A lower bound worked in full for ClCSi with C–Cl at 2.4 Å, (5e, 4o)

The model geometry is linear, with these bond lengths in Å: Si–C 1.70; C–Cl 1.64. From there C–Cl is set to 2.4 Å, the pieces moving rigidly. H is the Coulomb Hamiltonian of 5 electrons in the 4 natural orbitals of a ²B₁ CASSCF/cc-pVDZ solution, with 16 inner orbitals (10 a₁, 3 b₁, 3 b₂) kept full.

Orbitals (C2v labels; main atomic weights):
1 (b₂): mixed π; Cl 3p 41%, C 2p 34%
2 (a₁): σ(C–Cl); Cl 3p 58%, C 2p 33%
3 (b₁): π(Si–C); C 2p 75%, Si 3p 23%
4 (a₁): σ*(C–Cl); Cl 3p 42%, C 2p 39%

With E_pq = Σ_σ a†_pσ a_qσ, and leaving out the constant energy of the nuclei and inner orbitals, H = Σ h_pq E_pq + ½ Σ (pq|rs)(E_pq E_rs − δ_qr E_ps). The integrals below, rounded to whole millihartrees (mEh), define this finite model, whose lower bounds say nothing about the continuum. Those not related to them by permutation symmetry are zero.
h₁₁ = −1609, h₂₂ = −1808, h₃₃ = −1623, h₄₄ = −1653, h₂₄ = 120
(11|11) = 314, (22|22) = 423, (33|33) = 460, (44|44) = 443, (11|22) = 312, (11|33) = 304, (11|44) = 325, (22|33) = 305, (22|44) = 423, (33|44) = 342
(12|12) = 11, (13|13) = 11, (14|14) = 14, (23|23) = 12, (24|24) = 157, (34|34) = 17
(11|24) = −11, (22|24) = 3, (23|34) = −14, (24|33) = −122, (24|44) = −27

Enclose its lowest doublet energy E by a trial state and a certificate short enough to check.

Energy bounds are rounded outwards (lower ones down, upper ones up), and floors on eigenvalues and the certificate's constant are rounded down. Gaps come from the printed energies.

The determinant Φ with occupations |2210⟩ has E₀ = 2h₁₁ + 2h₂₂ + h₃₃ + (11|11) + (22|22) + 4(11|22) + 2(11|33) + 2(22|33) − 2(12|12) − (13|13) − (23|23) = −5299. These orthogonal functions have its spin:
E₄₂²Φ/2, with coupling to Φ (24|24) = 157, lies −2h₂₂ + 2h₄₄ − (22|22) + (44|44) − 4(11|22) + 4(11|44) − 2(22|33) + 2(33|44) + 2(12|12) − 2(14|14) + (23|23) − (34|34) = 445 above it
E₃₂E₄₃Φ, with squared norm 2 and coupling to Φ −h₂₄ − 2(11|24) − (22|24) + 2(23|34) − (24|33) = −7
On Φ and these, H − E₀ has the lower triangle [0; 157, 445; −7, 65, 304]. The coefficients 1, −0.33, 0.07 give E ≤ −5299 − 57.6529/1.1187 ≤ −5350.53. Full CI, which is numerically exact, gives E ≤ −5352.494, so the correlation energy E₀ − E is 53.494 mEh.

On 5 electrons, H is a sum over pairs of K = (h + h′)/4 + v, where h and h′ act on the pair's two electrons and v is their repulsion. A doublet has on average 4 singlet and 6 triplet pairs. Each costs at least K's lowest eigenvalue for its spin (the D condition). The normalized pair 11 has 2×(−1609)/4 + 314 = −490.5, and 12 has (−1609 − 1808)/4 + 312 ± 11. Here are K's blocks, as rounded lower triangles, each with a floor on its eigenvalues that was proved by exact elimination.
Singlet 11, 22, 24, 33, 44: [−490.5; 11.0, −481.0; 0, 46.7, −285.3; 11.0, 12.0, −19.8, −351.5; 14.0, 157.0, 4.2, 17.0, −383.5] ≥ −600.7
Singlet 12, 14: [−531.3; 19.0, −476.5] ≥ −537.3
Singlet 13: −493.0
Singlet 23, 34: [−540.8; −106.0, −460.0] ≥ −613.9
Triplet 12, 14: [−553.3; 19.0, −504.5] ≥ −559.9
Triplet 13: −515.0
Triplet 23, 34: [−564.8; 78.0, −494.0] ≥ −615.1
Triplet 24: at least −599.3
So E ≥ −4×613.9 − 6×615.1 = −6146.2, a gap of 1484% of the correlation energy.

Holes give the Q condition. The full shell has the Fock elements F₁₁ = −1609 + 314 + 2×312 − 11 + 2×304 − 11 + 2×325 − 14 = 551, F₂₂ = −1808 + 423 + 2×312 − 11 + 2×305 − 12 + 2×423 − 157 = 515, F₃₃ = −1623 + 460 + 2×304 − 11 + 2×305 − 12 + 2×342 − 17 = 699, F₄₄ = −1653 + 443 + 2×325 − 14 + 2×423 − 157 + 2×342 − 17 = 782 and F₂₄ = −156, and the energy tr(h + F) = −4146. Its 3 holes have −F for h and the same repulsion, and form 1.5 singlet and 1.5 triplet pairs.
Singlet 11, 22, 24, 33, 44: [−237.0; 11.0, −92.0; 0, 114.6, −68.5; 11.0, 12.0, −19.8, −239.0; 14.0, 157.0, 72.1, 17.0, −339.0] ≥ −417.1
Singlet 12, 14: [−210.0; 67.0, −327.5] ≥ −357.9
Singlet 13: −310.0
Singlet 23, 34: [−290.0; −58.0, −381.5] ≥ −409.7
Triplet 12, 14: [−232.0; 67.0, −355.5] ≥ −384.9
Triplet 13: −332.0
Triplet 23, 34: [−314.0; 30.0, −415.5] ≥ −423.8
Triplet 24: −382.5
So E ≥ −4146 − 1.5×417.1 − 1.5×423.8 ≥ −5407.4, a gap of 103%.

Subtracting squares first does better. Let γ_pq = ⟨E_pq⟩ and Γ_pq,rs = Σ_στ ⟨a†_pσ a†_qτ a_sτ a_rσ⟩ = Γ_qp,sr = Γ_rs,pq in a real state, so that ⟨H⟩ = Σ h_pq γ_pq + ½ Σ (pr|qs) Γ_pq,rs. ‖B‖² is ⟨B†B⟩ summed over any spin components, P†_pq = a†_p↑a†_q↓ + a†_q↑a†_p↓ (one term if p = q), T†_pq creates a normalized triplet pair, and σ_pq = a†_p σ a_q with Pauli's matrices.
s₁ = ‖−0.92E₃₃ + 0.74E₂₄ + 0.28E₄₂ + 1‖² = 1 + 0.0784γ₂₂ − 0.9936γ₃₃ + 0.5476γ₄₄ + 2.04γ₂₄ + 0.626Γ₂₄,₄₂ + 0.8464Γ₃₃,₃₃ + 0.4144Γ₂₂,₄₄ − 1.8768Γ₂₃,₄₃
s₂ = ‖σ₂₄ − 0.33σ₄₂ + 0.22σ₄₄ + 0.15σ₃₃‖² = 0.3267γ₂₂ + 0.0675γ₃₃ + 3.1452γ₄₄ − 0.4356γ₂₄ − 2.2178Γ₂₄,₂₄ − 1.1089Γ₂₄,₄₂ − 0.0675Γ₃₃,₃₃ − 0.066Γ₃₄,₃₄ − 0.132Γ₃₄,₄₃ − 0.1452Γ₄₄,₄₄ + 1.98Γ₂₂,₄₄ − 0.402Γ₂₃,₃₄ − 0.201Γ₂₃,₄₃ − 0.8844Γ₂₄,₄₄
s₃ = ‖P†₂₄ + 0.16P†₂₂ + 0.07P†₄₄‖² = 2.0305 − 1.0256γ₂₂ − 1.0049γ₄₄ − 0.46γ₂₄ + 0.0128Γ₂₂,₂₂ + Γ₂₄,₂₄ + Γ₂₄,₄₂ + 0.00245Γ₄₄,₄₄ + 0.32Γ₂₂,₂₄ + 0.0112Γ₂₂,₄₄ + 0.14Γ₂₄,₄₄
s₄ = ‖P†₂₂ + 0.37P†₄₄ − 0.19P†₂₄‖² = 1.2091 − 1.0361γ₂₂ − 0.173γ₄₄ + 0.5206γ₂₄ + 0.5Γ₂₂,₂₂ + 0.0361Γ₂₄,₂₄ + 0.0361Γ₂₄,₄₂ + 0.06845Γ₄₄,₄₄ − 0.38Γ₂₂,₂₄ + 0.37Γ₂₂,₄₄ − 0.1406Γ₂₄,₄₄
s₅ = ‖T†₁₃‖² = 3 − 1.5γ₁₁ − 1.5γ₃₃ + 0.5Γ₁₃,₁₃ − 0.5Γ₁₃,₃₁
s₆ = ‖P†₁₁ + 0.15P†₂₂ + 0.13P†₄₄‖² = 1.0394 − γ₁₁ − 0.0225γ₂₂ − 0.0169γ₄₄ + 0.5Γ₁₁,₁₁ + 0.01125Γ₂₂,₂₂ + 0.00845Γ₄₄,₄₄ + 0.15Γ₁₁,₂₂ + 0.13Γ₁₁,₄₄ + 0.0195Γ₂₂,₄₄
s₇ = ‖P†₁₃‖² = 2 − γ₁₁ − γ₃₃ + Γ₁₃,₁₃ + Γ₁₃,₃₁
s₈ = ‖P†₂₂ + 0.36P†₄₄ − 0.2P†₁₁‖² = 1.1696 − 0.04γ₁₁ − γ₂₂ − 0.1296γ₄₄ + 0.02Γ₁₁,₁₁ + 0.5Γ₂₂,₂₂ + 0.0648Γ₄₄,₄₄ − 0.2Γ₁₁,₂₂ − 0.072Γ₁₁,₄₄ + 0.36Γ₂₂,₄₄

In ⟨H⟩ − 109s₁ − 45s₂ − 115.3s₃ − 7.4s₄ − 73.2s₅ − 60s₆ − 36.6s₇ − 9s₈, these coefficients change:
constant: −109 − 2.0305×115.3 − 1.2091×7.4 − 3×73.2 − 1.0394×60 − 2×36.6 − 1.1696×9 ≥ −717.76
γ₁₁: −1609 + 1.5×73.2 + 60 + 36.6 + 0.04×9 = −1402.24
γ₂₂: −1808 − 0.0784×109 − 0.3267×45 + 1.0256×115.3 + 1.0361×7.4 + 0.0225×60 + 9 ≈ −1694.98
γ₃₃: −1623 + 0.9936×109 − 0.0675×45 + 1.5×73.2 + 36.6 ≈ −1371.34
γ₄₄: −1653 − 0.5476×109 − 3.1452×45 + 1.0049×115.3 + 0.173×7.4 + 0.0169×60 + 0.1296×9 ≈ −1734.9
γ₂₄: 240 − 2.04×109 + 0.4356×45 + 0.46×115.3 − 0.5206×7.4 ≈ 86.43
Γ₁₁,₁₁: 157 − 0.5×60 − 0.02×9 = 126.82
Γ₁₃,₁₃: 304 − 0.5×73.2 − 36.6 = 230.8
Γ₁₃,₃₁: 11 + 0.5×73.2 − 36.6 = 11
Γ₂₂,₂₂: 211.5 − 0.0128×115.3 − 0.5×7.4 − 0.01125×60 − 0.5×9 ≈ 201.15
Γ₂₄,₂₄: 423 + 2.2178×45 − 115.3 − 0.0361×7.4 ≈ 407.23
Γ₂₄,₄₂: 157 − 0.626×109 + 1.1089×45 − 115.3 − 0.0361×7.4 ≈ 23.1
Γ₃₃,₃₃: 230 − 0.8464×109 + 0.0675×45 ≈ 140.78
Γ₃₄,₃₄: 342 + 0.066×45 = 344.97
Γ₃₄,₄₃: 17 + 0.132×45 = 22.94
Γ₄₄,₄₄: 221.5 + 0.1452×45 − 0.00245×115.3 − 0.06845×7.4 − 0.00845×60 − 0.0648×9 ≈ 226.15
Γ₁₁,₂₂: 11 − 0.15×60 + 0.2×9 = 3.8
Γ₁₁,₄₄: 14 − 0.13×60 + 0.072×9 ≈ 6.85
Γ₂₂,₂₄: 6 − 0.32×115.3 + 0.38×7.4 ≈ −28.08
Γ₂₂,₄₄: 157 − 0.4144×109 − 1.98×45 − 0.0112×115.3 − 0.37×7.4 − 0.0195×60 − 0.36×9 ≈ 14.29
Γ₂₃,₃₄: −28 + 0.402×45 = −9.91
Γ₂₃,₄₃: −244 + 1.8768×109 + 0.201×45 ≈ −30.38
Γ₂₄,₄₄: −54 + 0.8844×45 − 0.14×115.3 + 0.1406×7.4 ≈ −29.3
Sharing each, unrounded, among its equal moments gives new integrals, and a new K.
Singlet 11, 22, 24, 33, 44: [−447.48; 3.80, −445.19; 0, −4.58, −427.14; 11.00, 12.00, −19.80, −404.11; 6.85, 14.29, −5.44, 17.00, −415.14] ≥ −451.62
Singlet 12, 14: [−451.30; −0.20, −445.28] ≥ −451.32
Singlet 13: at least −451.60
Singlet 23, 34: [−449.58; −9.34, −408.65] ≥ −451.62
Triplet 12, 14: [−473.30; −0.20, −473.28] ≥ −473.50
Triplet 13: at least −473.60
Triplet 23, 34: [−473.58; −0.57, −454.53] ≥ −473.60
Triplet 24: at least −473.34
So E ≥ −717.76 − 4×451.62 − 6×473.60 = −5365.84, a gap of 25%, and with the short trial state −5365.84 ≤ E ≤ −5350.53.

What each square buys, with the weights optimized afresh each time:
square | E ≥ with those up to it | E ≥ with all but it
s₁ | −5727 | −5860
s₂ | −5587 | −5553
s₃ | −5509.1 | −5517.8
s₄ | −5445.6 | −5368.0
s₅ | −5415.0 | −5434.8
s₆ | −5407.7 | −5412.7
s₇ | −5369.2 | −5406.1
s₈ | −5365.4 | −5369.2

A semidefinite program over all squares of aa, a†a† and a†a (DQG) certifies −5354.52 (a gap of 3.8%, in 0.04 s). Adding T1 and T2′, the sums of two squares of cubic operators whose three-electron terms cancel, gives −5352.495 (exact but for rounding).